Particular solutions in a convex pentagon

The vertices are A(0, 0), B(7, 0), C(8, 5), D(5, 7) and E(0, 2), anticlockwise. Enclose the lowest eigenvalues of the continuum −∇² with hard walls.

Bounds are rounded outwards (lower ones down, upper ones up), and the relative error ε is rounded up.

In polar coordinates about a corner, with θ = 0 on the next side and continuous across the polygon, write [ν] = J_ν(0.745r) sin νθ. If ν is a multiple of 180°/angle, this vanishes on both adjacent sides. The sum u of the terms below solves −∇²u = 0.745²u exactly, and is fitted to be small on the walls. Every fit starts from an accurate finite-element estimate of the level.

corner | angle | terms | r, θ at (4.5, 3) | value there
A | 90° | −2.16[2] − 4[4] | 5.408, 33.7° | −1.522
B | 101.31° | 3.82[1.777] − 4.02[3.553] + 4.54[5.330] | 3.905, 51.1° | 1.820
C | 112.38° | 2.02[1.602] − 1.29[3.203] + 4.02[4.805] | 4.031, 63.4° | 0.922
D | 101.31° | 1.54[1.777] − 4.19[3.553] + 7.17[5.330] | 4.031, 37.9° | 0.028
E | 135° | 0.46[4/3] − 0.15[8/3] − 2.91[4] − 3.15[16/3] | 4.610, 102.5° | −0.250

side | u at its midpoint, corner by corner | proved bound on its size along the side
AB | 0.9298 − 1.5076 + 0.5767 = −0.0011 | 0.013
BC | −1.1366 + 2.1285 − 0.9860 = 0.0059 | 0.0063
CD | 0.5080 − 0.4455 − 0.0577 = 0.0048 | 0.0066
DE | 0.1818 + 0.0074 − 0.1876 = 0.0016 | 0.0038
EA | 1.4075 − 1.9545 + 0.5532 = 0.0062 | 0.011

On the disc of radius 2.45 about (4.5, 3), the angular mean of u is 0.998 J₀(0.745r), whose square integrates to 0.998²π×2.45²(J₀² + J₁²), with J₀ = 0.325 and J₁ = 0.582 at the rim. So ‖u‖ ≥ 2.88. Then ε = (wall maximum)√area/‖u‖ ≤ 0.013√38/2.88 ≤ 0.028, and Moler–Payne puts a level between 0.745²/(1 ± ε), in [0.539, 0.572]. It is λ₁, since finite elements prove λ₂ ≥ 1.14. Longer sums, with the wavenumber refitted, give:

terms | relative error ε | lower | upper | time
16 | 0.015 | 0.548 | 0.565 | 0.2 s
24 | 0.00035 | 0.55608 | 0.55648 | 0.2 s
32 | 4.3×10⁻⁵ | 0.556257 | 0.556306 | 0.3 s
40 | 4.1×10⁻⁶ | 0.5562795 | 0.5562841 | 0.3 s
48 | 3.2×10⁻⁷ | 0.55628162 | 0.55628199 | 0.4 s

With one corner left out and all 32 terms placed at the others, ε is 0.0073 without E (ν = 4/3), 0.0064 without C (ν = 1.602), 0.0028 without B (ν = 1.777), 0.0026 without D (ν = 1.777) and 9.4×10⁻⁵ without A (ν = 2).

Higher levels are enclosed in the same way, and numbered by finite-element bounds on their neighbours.

level | the one before ≤ | the next ≥ | ε, 48 terms | enclosure
2 | 0.557 | 1.52 | 1.7×10⁻⁶ | 1.1510571 to 1.1510612
3 | 1.16 | 1.95 | 2.2×10⁻⁶ | 1.5348669 to 1.5348737
4 | 1.54 | 2.48 | 6.8×10⁻⁶ | 1.976151 to 1.976178